Partition function of an Ising ferromagnet on the Möbius–Kantor graph

Spins σ = ±1 on sites a to p have H = −ΣJσσ′ over 24 bonds.
J = 1: ab, af, ap, bc, bm, cd, ch, de, do, ef, ej, fg, gh, gl, hi, ij, in, jk, kl, kp, lm, mn, no, op
Bound ln Z at kT = 2.

Bounds are rounded outwards (lower ones down, upper ones up), and the gaps between them come from the printed numbers.

As a trial state, keep only the tree ab, ap, bc, bm, do, ej, fg, gh, gl, in, jk, kl, lm, mn, no. Correlations multiply along it, with t = tanh(1/2) = 0.4621, so the other bonds' J⟨σσ⟩ are: af via bmlg, t⁵; cd via bmno, t⁵; ch via bmlg, t⁵; de via onmlkj, t⁷; ef via jklg, t⁵; hi via glmn, t⁵; ij via nmlk, t⁵; kp via lmba, t⁵; op via nmba, t⁵. Gibbs–Bogoliubov adds (8t⁵ + t⁷)/T to 16 ln 2 + 15 ln cosh(1/2), so ln Z ≥ 12.978. Retuning the tree's correlations gives 13.111, with lm moving most, to 0.90.

If a random tree contains each bond with probability ρ, then H is the mean of tree models with couplings J/ρ, and convexity bounds ln Z from above. With the two trees
ab, af, bc, bm, de, do, ef, ej, fg, gl, hi, in, kl, no, op
ap, bc, cd, ch, ef, ej, gh, gl, ij, jk, kl, kp, lm, mn, no
equally likely, ln Z ≤ 16 ln 2 + 9 ln cosh(1) + 6 ln cosh(1/2) ≤ 15.716. Over all 248,832 spanning trees, ρ is the effective resistance: 5/8 on every bond. That gives 15.452.

Any n sites can hold Σρ ≤ n − 1, and within that limit the best ρ evens out |J|/ρ. The densest part is the whole graph, with Σ|J| = 24 for 15 tree bonds. So ln Z ≤ 16 ln 2 + 15 ln cosh(4/5) ≤ 15.452, whatever the signs.

Splitting Z by the relative signs of some spins merges them into one, which feels the sum of their fields. Each line bounds one branch's ln Z with its own best ρ, after any constant ΣJσσ′/T among the merged spins.
a = c: field 2b + d + f + h + p; 15 ln 2 + ln cosh(1) + 13 ln cosh(11/13) ≤ 15.0168
a = −c: field −d + f − h + p; 15 ln 2 + 13 ln cosh(21/26) + ln cosh(1/2) ≤ 14.3638
a = c = e: field 2b + 2d + 2f + h + j + p; 14 ln 2 + 3 ln cosh(1) + 10 ln cosh(9/10) ≤ 14.604
a = c = −e: field 2b + h − j + p; 14 ln 2 + ln cosh(1) + 10 ln cosh(4/5) + 2 ln cosh(1/2) ≤ 13.286
a = −c = e: field 2f − h + j + p; 14 ln 2 + ln cosh(1) + 10 ln cosh(4/5) + 2 ln cosh(1/2) ≤ 13.286
a = −c = −e: field −2d − h − j + p; 14 ln 2 + ln cosh(1) + 10 ln cosh(4/5) + 2 ln cosh(1/2) ≤ 13.286
a = c = e = i: field 2b + 2d + 2f + 2h + 2j + n + p; 13 ln 2 + 12 ln cosh(1) ≤ 14.2163
a = c = e = −i: field 2b + 2d + 2f − n + p; 13 ln 2 + 3 ln cosh(1) + 4 ln cosh(7/8) + 3 ln cosh(5/6) + 2 ln cosh(1/2) ≤ 12.8604
a = c = −e = i: field 2b + 2h + n + p; 13 ln 2 + 2 ln cosh(1) + 7 ln cosh(11/14) + 3 ln cosh(1/2) ≤ 12.2081
a = c = −e = −i: field 2b − 2j − n + p; 13 ln 2 + 2 ln cosh(1) + 6 ln cosh(5/6) + 4 ln cosh(1/2) ≤ 12.2381
a = −c = e = i: field 2f + 2j + n + p; 13 ln 2 + 2 ln cosh(1) + 7 ln cosh(11/14) + 3 ln cosh(1/2) ≤ 12.2081
a = −c = e = −i: field 2f − 2h − n + p; 13 ln 2 + 3 ln cosh(1) + 6 ln cosh(3/4) + 3 ln cosh(1/2) ≤ 12.2222
a = −c = −e = i: field −2d + n + p; 13 ln 2 + ln cosh(1) + 3 ln cosh(5/6) + 3 ln cosh(2/3) + 5 ln cosh(1/2) ≤ 11.6073
a = −c = −e = −i: field −2d − 2h − 2j − n + p; 13 ln 2 + 3 ln cosh(1) + 4 ln cosh(7/8) + 3 ln cosh(5/6) + 2 ln cosh(1/2) ≤ 12.8604
The table sums Z over these branches and those of further splits, giving each its own retuned tree for the lower bound. The spins are picked greedily for the upper bound, in an untimed search. Gaps are relative to ln Z − 16 ln 2, which by enumeration is 3.189.
spins merged | ln Z ≥ | ln Z ≤ | gap | time
ac | 13.722 | 15.436 | 54% | 0.2 s
ace | 13.846 | 15.194 | 42% | 0.2 s
acei | 13.998 | 14.974 | 31% | 0.4 s
aceio | 14.115 | 14.662 | 17% | 0.6 s
aceiog | 14.170 | 14.638 | 15% | 1 s
aceiogk | 14.240 | 14.420 | 5.6% | 1 s
aceiogkm | 14.278 | 14.279 | 0.031% | 0.4 s

Of 24 rings of 6 bonds, none is frustrated. Enumeration gives the levels −24 (×2), −18 (×32), −16 (×48), −14 (×96), … and ln Z = 14.279. Bethe's choice ρ = 1 gives 13.973, which the bounds already show to be too low. At other temperatures, without branching, ln Z is bounded as follows.
T | tree ≥ | exact | reweighted ≤
8 | 11.20 | 11.28 | 11.39
4 | 11.55 | 11.84 | 12.26
1 | 24.71 | 24.74 | 25.30
1/2 | 48.69 | 48.69 | 48.72